Positive kernels for the spin-½ chain with Ising couplings 2/(r(r + 1)) and a transverse field

Each site n ∈ ℤ has a spin Sₙ of length ½ (ħ = 1), and

H = Σₙ Σᵣ J(r) SˣₙSˣₙ₊ᵣ + Σₙ [−0.75 Sᶻₙ],

with J(r) = 2/(r(r + 1)) for every r ≥ 1. Bound the ground-state energy per site, e, with no cut-off on the range.

Bounds are rounded outwards (lower ones down, upper ones up), and each term of a lower bound, such as the self-energy, is rounded down. Gaps and percentages come from the printed numbers.

For a block of ℓ adjacent spins with total spin T, let Q(ℓ) = (Tˣ)² ≥ 0. Summed over positions, it holds each pair at distance r < ℓ with weight 2(ℓ − r), and each (Sˣₙ)² with weight ℓ. Since J = 1, 1/3, 1/6, 1/10, 1/15, 1/21, … is convex, the numbers a(ℓ) = [J(ℓ − 1) − 2J(ℓ) + J(ℓ + 1)]/2 are positive: a(4) = 1/60, a(5) = 1/140, a(6) = 1/280, a(7) = 1/504, …. Per site, the sum of a(ℓ)Q(ℓ) over ℓ ≥ 4 is ½G(0) (Sˣₙ)² + Σᵣ G(r) SˣₙSˣₙ₊ᵣ, where G equals J for r ≥ 3 and continues inwards along a straight line, G(2) = 7/30, G(1) = 3/10 and G(0) = 11/30. G is called a positive kernel because this operator is nonnegative. Odd blocks have half-integer spin and Q ≥ 1/4, so it is even at least (1/4)[a(5) + a(7) + …] ≥ 0.0026.

Taking that operator out of H leaves J − G = 7/10 at r = 1 and 1/10 at r = 2, the short-range terms, and the self-energy −(11/60) (Sˣₙ)² = −11/240. Apart from that constant, this is the sum of the translates of

K = (7/20) (Sˣ₁Sˣ₂ + Sˣ₂Sˣ₃) + (1/10) Sˣ₁Sˣ₃ − (1/4) (Sᶻ₁ + Sᶻ₂ + Sᶻ₃),

and so at least K's lowest level per site. The sectors of K begin at −0.40272 for even parity of the number of steps down from all spins up and −0.244 for odd. So e ≥ −0.4028 − 0.0459 + 0.0026 = −0.4461.

A matrix-product state of bond dimension 24, with blocks of over 49 spins bounded piecewise by Cauchy–Schwarz, gives e ≤ −0.4096. It has ⟨Q(4)⟩ = 0.63, ⟨Q(5)⟩ = 0.76, ⟨Q(6)⟩ = 0.89, ⟨Q(7)⟩ = 1.01 and ⟨Q(12)⟩ = 1.64. Its Σ a(ℓ)[⟨Q(ℓ)⟩ − min Q(ℓ)] over 4 ≤ ℓ ≤ 49 is 0.0246, which is 67% of the gap from −0.4096 down to −0.4461.

Using only blocks with ℓ ≥ 6 gives G(0), …, G(4) ≈ 0.1619, 0.1429, 0.1238, 0.1048, 0.0857, so J − G ≈ 0.8571, 0.2095, 0.0619, 0.0143. Sharing each remaining term unevenly among its copies on five spins gives

K = 0.13 Sˣ₁Sˣ₂ + 0.29855 Sˣ₂Sˣ₃ + 0.29855 Sˣ₃Sˣ₄ + 0.13 Sˣ₄Sˣ₅ + 0.065 Sˣ₁Sˣ₃ + 0.0795 Sˣ₂Sˣ₄ + 0.065 Sˣ₃Sˣ₅ + 0.03095 Sˣ₁Sˣ₄ + 0.03095 Sˣ₂Sˣ₅ + 0.0143 Sˣ₁Sˣ₅ − 0.005 Sᶻ₁ − 0.215 Sᶻ₂ − 0.31 Sᶻ₃ − 0.215 Sᶻ₄ − 0.005 Sᶻ₅.

The sectors of K begin at −0.40283 for even parity and −0.399 for odd. So e ≥ −0.4029 − 0.0203 (self-energy) + 0.0009 (odd blocks) − 0.0001 (rounding of the couplings) = −0.4224.

Below, couplings that fit in a cluster are bounded by minimizing over density matrices with equal left and right marginals. The longer ones are each set to their least value, −0.25 J(r), or absorbed in a kernel that equals J at those distances. It is the straight line, or an optimized one that may hold any squares of weighted sums of 25 adjacent spins and reweight the odd blocks. A gap is the distance to −0.4096 as a fraction of |e| ≈ 0.4096.

spins | ΣJ beyond the cluster | bond by bond | gap | straight line | gap | optimized | gap | its time
3 | 0.67 | −0.590 | 44% | −0.439 | 7.2% | −0.434 | 6.0% | 0.09 s
4 | 0.50 | −0.545 | 33% | −0.427 | 4.2% | −0.425 | 3.8% | 0.09 s
5 | 0.40 | −0.517 | 26% | −0.4222 | 3.1% | −0.4197 | 2.5% | 0.1 s
6 | 0.33 | −0.499 | 22% | −0.4187 | 2.2% | −0.4171 | 1.8% | 0.2 s
7 | 0.29 | −0.486 | 19% | −0.4170 | 1.8% | −0.4155 | 1.4% | 0.8 s

Altogether −0.4155 ≤ e ≤ −0.4096. The lower bound comes from the table's optimized entry for seven spins, by a separate certificate that is not printed. On seven spins the optimized kernel leaves a gap of 0.0059, 13 times smaller than the 0.0764 from bounding far bonds one by one. The kernels there, and the uncertified means of SˣₙSˣₙ₊ᵣ, are:

r | J | straight-line G | optimized G | mean with the optimized G | in the trial state
0 | – | 0.091 | 0.062 | – | –
1 | 1.0 | 0.083 | 0.053 | −0.065 | −0.066
2 | 0.33 | 0.075 | 0.044 | 0.009 | 0.010
3 | 0.17 | 0.067 | 0.038 | −0.005 | −0.006
4 | 0.10 | 0.060 | 0.036 | −0.005 | 0.0004
5 | 0.067 | 0.052 | 0.036 | 0.009 | −0.001
6 | 0.048 | 0.044 | 0.038 | −0.065 | −0.0002